Ground-state bootstrap of a triangle of quartic oscillators

On the whole of ℝ³, with ħ = 1, H = ½(p_x² + p_y² + p_z²) + V and
  V = (x² + y² + z²) + 0.1(x⁴ + y⁴ + z⁴) + [(x − y)² + (x − z)² + (y − z)²] − (x + y + z).
Bound the ground energy E₀ on both sides.

Bounds, including derived ones, are rounded outwards (lower ones down, upper ones up). Widths and growth factors come from the printed numbers, and keep two significant digits.

Expanded, V = 0.1x⁴ + 0.1y⁴ + 0.1z⁴ + 3x² − 2xy − 2xz + 3y² − 2yz + 3z² − x − y − z. The ground state is invariant under (y, z) → (z, y) and (x, y) → (y, x). The partial derivatives of V are
  V_x = 0.4x³ + 6x − 2y − 2z − 1
  V_y = 0.4y³ − 2x + 6y − 2z − 1
  V_z = 0.4z³ − 2x − 2y + 6z − 1
Stationarity, ⟨[H, O]⟩ = 0, gives
  O = xp_x: ⟨p_x²⟩ = 0.4⟨x⁴⟩ + 6⟨x²⟩ − 2⟨xy⟩ − 2⟨xz⟩ − ⟨x⟩
  O = p_x: 0.4⟨x³⟩ + 6⟨x⟩ − 2⟨y⟩ − 2⟨z⟩ − 1 = 0
So E₀ = ⟨ε⟩, with ε = 0.3x⁴ + 0.3y⁴ + 0.3z⁴ + 6x² − 4xy − 4xz + 6y² − 4yz + 6z² − 1.5x − 1.5y − 1.5z.

Every state has ⟨O†O⟩ ≥ 0, and the ground state also has ⟨O†[H, O]⟩ ≥ 0, as O cannot lower its energy. For O = ∂_x + W, with a polynomial W, these are ⟨P⟩ ≥ 0 and ⟨N⟩ ≥ 0, where
  P = xV_x + W² − W_x, N = ½V_xx − 2WV_x + 0.5|∇W|², and likewise in the other variables.

From below:
  O = ∂_x − 0.653 + 2.36x − 0.469y − 0.469z + 0.077x² + 0.017y² + 0.017z²: P₁ = 0.405929x⁴ + 0.002618x²y² + 0.002618x²z² + 0.000289y⁴ + 0.000578y²z² + 0.000289z⁴ + 0.36344x³ − 0.072226x²y − 0.072226x²z + 0.08024xy² + 0.08024xz² − 0.015946y³ − 0.015946y²z − 0.015946yz² − 0.015946z³ + 11.469038x² − 4.21368xy − 4.21368xz + 0.197759y² + 0.439922yz + 0.197759z² − 4.23616x + 0.612514y + 0.612514z − 1.933591
  O = ∂_y − 0.653 − 0.469x + 2.36y − 0.469z + 0.017x² + 0.077y² + 0.017z²: P₂ = 0.000289x⁴ + 0.002618x²y² + 0.000578x²z² + 0.405929y⁴ + 0.002618y²z² + 0.000289z⁴ − 0.015946x³ + 0.08024x²y − 0.015946x²z − 0.072226xy² − 0.015946xz² + 0.36344y³ − 0.072226y²z + 0.08024yz² − 0.015946z³ + 0.197759x² − 4.21368xy + 0.439922xz + 11.469038y² − 4.21368yz + 0.197759z² + 0.612514x − 4.23616y + 0.612514z − 1.933591
  O = ∂_z − 0.653 − 0.469x − 0.469y + 2.36z + 0.017x² + 0.017y² + 0.077z²: P₃ = 0.000289x⁴ + 0.000578x²y² + 0.002618x²z² + 0.000289y⁴ + 0.002618y²z² + 0.405929z⁴ − 0.015946x³ − 0.015946x²y + 0.08024x²z − 0.015946xy² − 0.072226xz² − 0.015946y³ + 0.08024y²z − 0.072226yz² + 0.36344z³ + 0.197759x² + 0.439922xy − 4.21368xz + 0.197759y² − 4.21368yz + 11.469038z² + 0.612514x + 0.612514y − 4.23616z − 1.933591
  ε − 0.5P₁ − 0.5P₂ − 0.5P₃ = 0.0967465x⁴ − 0.002907x²y² − 0.002907x²z² + 0.0967465y⁴ − 0.002907y²z² + 0.0967465z⁴ − 0.165774x³ + 0.003966x²y + 0.003966x²z + 0.003966xy² + 0.003966xz² − 0.165774y³ + 0.003966y²z + 0.003966yz² − 0.165774z³ + 0.067722x² − 0.006281xy − 0.006281xz + 0.067722y² − 0.006281yz + 0.067722z² + 0.005566x + 0.005566y + 0.005566z + 2.9003865
This equals 2.898 + vᵀGv, where the positive pivots of G's Gaussian elimination show that it is a sum of squares:
  v = (z², y², x², z, y, x, 1), G = [0.0967465, −0.0014535, −0.0014535, −0.082887, 0.001983, 0.001983, −0.003; −0.0014535, 0.0967465, −0.0014535, 0.001983, −0.082887, 0.001983, −0.003; −0.0014535, −0.0014535, 0.0967465, 0.001983, 0.001983, −0.082887, −0.003; −0.082887, 0.001983, 0.001983, 0.073722, −0.0031405, −0.0031405, 0.002783; 0.001983, −0.082887, 0.001983, −0.0031405, 0.073722, −0.0031405, 0.002783; 0.001983, 0.001983, −0.082887, −0.0031405, −0.0031405, 0.073722, 0.002783; −0.003, −0.003, −0.003, 0.002783, 0.002783, 0.002783, 0.0023865], pivots ≈ 0.097, 0.097, 0.097, 0.0027, 0.0025, 0.0020, 0.0019
Hence E₀ ≥ 2.898.

From above:
  O = ∂_x + 2.6x: N₄ = −2.08x⁴ − 30.6x² + 10.4xy + 10.4xz + 5.2x + 6.38
  O = ∂_y + 2.6y: N₅ = −2.08y⁴ + 10.4xy − 30.6y² + 10.4yz + 5.2y + 6.38
  O = ∂_z + 2.6z: N₆ = −2.08z⁴ + 10.4xz + 10.4yz − 30.6z² + 5.2z + 6.38
  −ε − 0.195N₄ − 0.195N₅ − 0.195N₆ − 0.221V_x − 0.221V_y − 0.221V_z = 0.1056x⁴ + 0.1056y⁴ + 0.1056z⁴ − 0.0884x³ − 0.0884y³ − 0.0884z³ − 0.033x² − 0.056xy − 0.056xz − 0.033y² − 0.056yz − 0.033z² + 0.044x + 0.044y + 0.044z − 3.0693
This equals −3.16 + vᵀGv:
  v = (z², y², x², z, y, x, 1), G = [0.1056, 0, 0, −0.0442, 0, 0, −0.054; 0, 0.1056, 0, 0, −0.0442, 0, −0.054; 0, 0, 0.1056, 0, 0, −0.0442, −0.054; −0.0442, 0, 0, 0.075, −0.028, −0.028, 0.022; 0, −0.0442, 0, −0.028, 0.075, −0.028, 0.022; 0, 0, −0.0442, −0.028, −0.028, 0.075, 0.022; −0.054, −0.054, −0.054, 0.022, 0.022, 0.022, 0.0907], pivots ≈ 0.11, 0.11, 0.11, 0.056, 0.043, 0.0015, 0.0057
Hence E₀ ≤ 3.16.

Give weight 1 to x, y and z and weight 2 to each momentum. Both conditions, for all O up to a total weight, and stationarity, for products of two such O, form a semidefinite program in the moments. Its least and greatest ⟨H⟩ bound E₀, and its duals are checked exactly. The width between the bounds is relative to the zero-point energy, E₀ − min V ≈ 3.66.

constraints | free moments | lower | upper | width | seconds
⟨V⟩ with position moments only | 10 | −0.7329 | none | — | 0.03
weight 2, without ⟨O†[H, O]⟩ ≥ 0 | 9 | 2.903 | none | — | 0.04
weight 2 (13 operators) | 13 | 2.903 | 2.966 | 0.017 | 0.07
weight 3 (32 operators) | 34 | 2.931699 | 2.93196 | 7.1×10⁻⁵ | 0.3
weight 4 (71 operators) | 62 | 2.93172631 | 2.93172639 | 2.2×10⁻⁸ | 2

Trial states give E₀ ≤ 3.052 (Hartree product) and E₀ ≤ 2.93172633 (24 oscillator states a variable). The bootstrap's upper bound passes the first at weight 2.

With constraints left out at weight 3, each bound's distance from the opposite end of the best interval, [2.93172631, 2.93172633], grows by the factor in brackets:

restriction | lower | upper
momenta appear in no product | 2.93136 (×13) | 2.950 (×78)
no O above weight 2 mixes variables | 2.93158 (×5.4) | 2.93234 (×2.6)
no O above weight 2 mixes three variables | 2.931699 (×1.0) | 2.93196 (×1.0)
⟨O†O⟩ only without momenta | 1.65 (×47000) | 2.946 (×61)
⟨O†[H, O]⟩ ≥ 0 only to weight 2, stationarity kept | 2.903 (×1100) | 2.966 (×150)

The same constraints bound other means. The further columns are uncertified.

mean of | certified at weight 3 | a loose optimum at weight 2, without ⟨O†[H, O]⟩ ≥ 0 | Hartree product state
x | [0.42827, 0.42833] | 0.43 | 0.43
x² | [0.40393, 0.40402] | 0.41 | 0.38
xy | [0.23218, 0.23227] | 0.23 | 0.19
x⁴ | [0.4153, 0.4164] | 0.33 | 0.37
p_x² | [1.23291, 1.23309] | 1.21 | 1.27

The covariance of x and y is in [0.04871, 0.04886], so they are correlated. The variance of x is at least 0.22, so the dipole sum rule makes its polarizability at least 4 × 0.22² ≥ 0.193. The harmonic approximation min V + ½Σω, with min V ≈ −0.7329 and ω ≈ 1.508, 2.877, 2.877, gives 2.8981, which is provably too low.